One electron on the bare nuclei of C₃H₅ClO (SMILES CO/C=C/Cl)

The 10 nuclei of C₃H₅ClO are fixed by this idealized Z-matrix, in bohr and degrees:
C1
O2 C1 2.7
C3 O2 2.6 C1 117
C4 C3 2.55 O2 129 C1 0
Cl5 C4 3.25 C3 122 O2 180
H6 C1 2.05 O2 108 C3 180
H7 C1 2.05 O2 111 C3 60
H8 C1 2.05 O2 111 C3 −60
H9 C3 2.05 O2 109 C1 180
H10 C4 2.05 C3 126 O2 0
One nonrelativistic electron in ℝ³ has H = −½Δ − Σ Zᵢ/rᵢ in atomic units. We enclose the deepest levels of this ion, C₃H₅ClO⁴⁷⁺.

Bounds are rounded outwards (lower ones down, upper ones up). Percentages come from the printed numbers.

Near a nucleus Z, the other 9 attract by Φ + U₁ + U₂ + …, where the multipole Uₗ has the angular mean square (Mₗrˡ)²/(2l+1), so M₁ is the field. Its 1s level should be near e = −Z²/2 − Φ. Distances are shown rounded, but all sums use them unrounded.
Cl5: Φ = 6/8.70 + 8/7.60 + 6/5.08 + 6/3.25 + 1/10.7 + 2×1/8.52 + 1/5.45 + 1/4.44 ≈ 5.506, so e ≈ −150.006. The fields, 0.57 from C4, 0.23 from C3, 0.14 from O2, 0.079 from C1 and 5 more, combine to M₁ = 1.10; M₂ = 0.249 and M₃ = 0.063.

Cutting space into disjoint balls and their exterior, with Neumann conditions, lowers every level. For a nucleus alone in a ball of radius d, the slopes of hydrogen's regular s and p solutions at Zd give floors, in units of Z²: Cl (d = 0.9) has its first two levels above −0.501×289 and −0.126×289; O (d = 0.6) has no level under −0.509×64; C (d = 0.7) has no level under −0.522×36; H (d = 0.6) has no level under −2.557. In O2's ball the others attract by at most Σ Z/(distance − 0.6) ≈ 6/2.1 + 6/2 + 6/4.05 + 17/6.998 + 1/3.26 + 2×1/3.33 + 1/3.20 + 1/4.80, which rounds up to 11.2. The exterior's potential is harmonic, so it is lowest on some ball's surface. For each ball, here are that attraction, the floors under its first two levels, and the floor under the potential on its surface.
ball | others | first | second | surface
C1 | 11.6 | −30.4 | – | −20.2
O2 | 11.2 | −43.8 | – | −24.6
C3 | 14.6 | −33.4 | – | −23.2
C4 | 14.9 | −33.7 | – | −23.5
Cl5 | 6.9 | −151.7 | −43.4 | −25.8
H10 (the worst H) | 14.1 | −16.7 | – | −15.8
So at most one level lies under ρ = −43.8, set by O2's first level, and the ground energy is at least −151.7, against −1152 for the united atom. The balls tried give no ρ a full hartree above the 1s levels of C and O, so those aren't enclosed.

With that count, Temple's lower bound lies about σ²/(−43.8 − e) under the energy of a trial function with variance σ². A plain 1s has σ² ≈ M₁²/Z² + 9M₂²/2Z⁴ + 45M₃²/Z⁶. The factor 1 + Σ Uₗ(1/(lZ²) + r/((l+1)Z)), over l ≤ L, cancels those multipoles and gains about 9M₁²/4Z⁴ + 15M₂²/2Z⁶ + 525M₃²/8Z⁸.
Cl5: σ² ≈ 1.10²/289 + 0.249²/18560 + 0.063²/536390 ≈ 0.0042, and with every remainder bounded it is at most 0.0043, costing 0.0043/106 = 4.1×10⁻⁵. Polarizing gains 3.3×10⁻⁵ + 1.9×10⁻⁸ + 3.7×10⁻¹¹, and leaves σ² ≤ 3.6×10⁻⁶, 1.6×10⁻⁸, 7.8×10⁻⁹ for L = 1, 2, 3.

Temple's and Ritz's bounds take 0.1 s of interval arithmetic. The table has the level's enclosure without polarization, its widths before rounding as L grows, and the best enclosure.
level | near | L=0 | widths at L=1, 2, 3 | best | width/Φ
1 | Cl5 | [−150.005870, −150.005829] | 3×10⁻⁸, 2×10⁻¹⁰, 7×10⁻¹¹ | [−150.005862445, −150.005862444] | 2×10⁻⁸%

To more digits Cl5's e is in [−150.0058297, −150.0058296], so level 1 lies between 3.27×10⁻⁵ and 3.29×10⁻⁵ below it. The balls' −151.7 was 1.1% too low.